A ring of 25 squares around 1/2 of a flux quantum

· · A B C · ·
· D E F G H I
· · J ○ ○ K L
· · M ○ ○ N O
· · P Q ○ R S
T U V W X Y ·

A flux f = 1/2 threads the hole ○, and the lettered unit squares are field-free, with Neumann walls. Bound the lowest eigenvalue λ₁ of the continuum magnetic Laplacian.

Bounds, including those on the difference between two levels, are rounded outwards (lower ones down, upper ones up). Gaps and that difference come from the printed bounds.

For an upper bound, let ψ have constant modulus, and let its phase change only across the strips from the hole to the outside: J, M and X of length 1; BF, CG, KL, NO, PQ, QW and RS of length 2. They cross at right angles in Q, and add like resistors, to Σ1/length = 13/2, so λ₁ ≤ π²/(25×13/2) ≤ 0.0608.

From below, split ψ into its means on the squares and a remainder, which costs at least π². That gives 1/λ₁ ≤ 1/a + 1/π², where a is the lowest level of the squares' graph Laplacian, with the phase π on WX. Less 0.0308, that matrix has these Gaussian pivots:

square | neighbours | diagonal | pivot
A | B E | 1.9692 | 1.969
B | A C F | 2.9692 | 2.461
C | B G | 1.9692 | 1.563
D | E | 0.9692 | 0.969
E | A D F J | 3.9692 | 2.298
F | B E G | 2.9692 | 1.766
G | C F H | 2.9692 | 1.317
H | G I K | 2.9692 | 2.210
I | H L | 1.9692 | 1.517
J | E M | 1.9692 | 1.120
K | H L N | 2.9692 | 2.342
L | I K O | 2.9692 | 1.558
M | J P | 1.9692 | 1.035
N | K O R | 2.9692 | 2.316
O | L N S | 2.9692 | 1.488
P | M Q V | 2.9692 | 1.964
Q | P W | 1.9692 | 1.460
R | N S Y | 2.9692 | 2.284
S | O R | 1.9692 | 0.407
T | U | 0.9692 | 0.969
U | T V | 1.9692 | 0.937
V | P U W | 2.9692 | 1.147
W | Q V X | 2.9692 | 0.597
X | W Y | 1.9692 | 0.295
Y | R X | 1.9692 | 0.0046

All 25 are positive, so a > 0.0308 and λ₁ ≥ 0.0307. On Crouzeix–Raviart triangles of diameter h:

h | edges | Liu's bound | linear Ritz | gap/Ritz | time
1 | 169 | 0.0339 | 0.0418 | 19% | 20 ms
1/2 | 638 | 0.0358 | 0.0390 | 8.2% | 70 ms
1/4 | 2476 | 0.0366 | 0.0380 | 3.7% | 0.1 s
1/8 | 9752 | 0.03705 | 0.03755 | 1.3% | 0.5 s

Given Liu's bound on a higher level, Lehmann–Goerisch with quartic elements encloses two.

f | graph bound | given | λ₁ | λ₂ | strips' bound
1/10 | 0.00139 | λ₃ ≥ 0.181 | 0.001688 to 0.001689 | 0.1150 to 0.1151 | 2π²/8125 ≤ 0.00243
1/5 | 0.00559 | λ₃ ≥ 0.195 | 0.006722 to 0.006723 | 0.09697 to 0.09698 | 8π²/8125 ≤ 0.00972
3/10 | 0.0124 | λ₃ ≥ 0.208 | 0.01500 to 0.01501 | 0.07724 to 0.07725 | 18π²/8125 ≤ 0.0219
2/5 | 0.0217 | λ₃ ≥ 0.217 | 0.02626 to 0.02627 | 0.05855 to 0.05856 | 32π²/8125 ≤ 0.0389
9/20 | 0.0271 | λ₃ ≥ 0.219 | 0.03269 to 0.03271 | 0.05021 to 0.05022 | 81π²/16250 ≤ 0.0492
1/2 | 0.0307 | λ₃ ≥ 0.22 | 0.03728 to 0.03729 | 0.04498 to 0.04499 | 2π²/325 ≤ 0.0608

At f = 1/2 they avoid crossing by 0.00769 to 0.00771, and the lower quartic state has these probabilities, in percent and uncertified:

   ·    ·  6.0  6.4  6.9    ·    ·
   ·  5.1  5.1  6.0  6.9  7.2  7.3
   ·    ·  2.9    ○    ○  6.8  6.9
   ·    ·  0.9    ○    ○  5.9  6.1
   ·    ·  0.1 <0.1    ○  4.4  5.2
<0.1 <0.1 <0.1  0.1  1.1  2.7    ·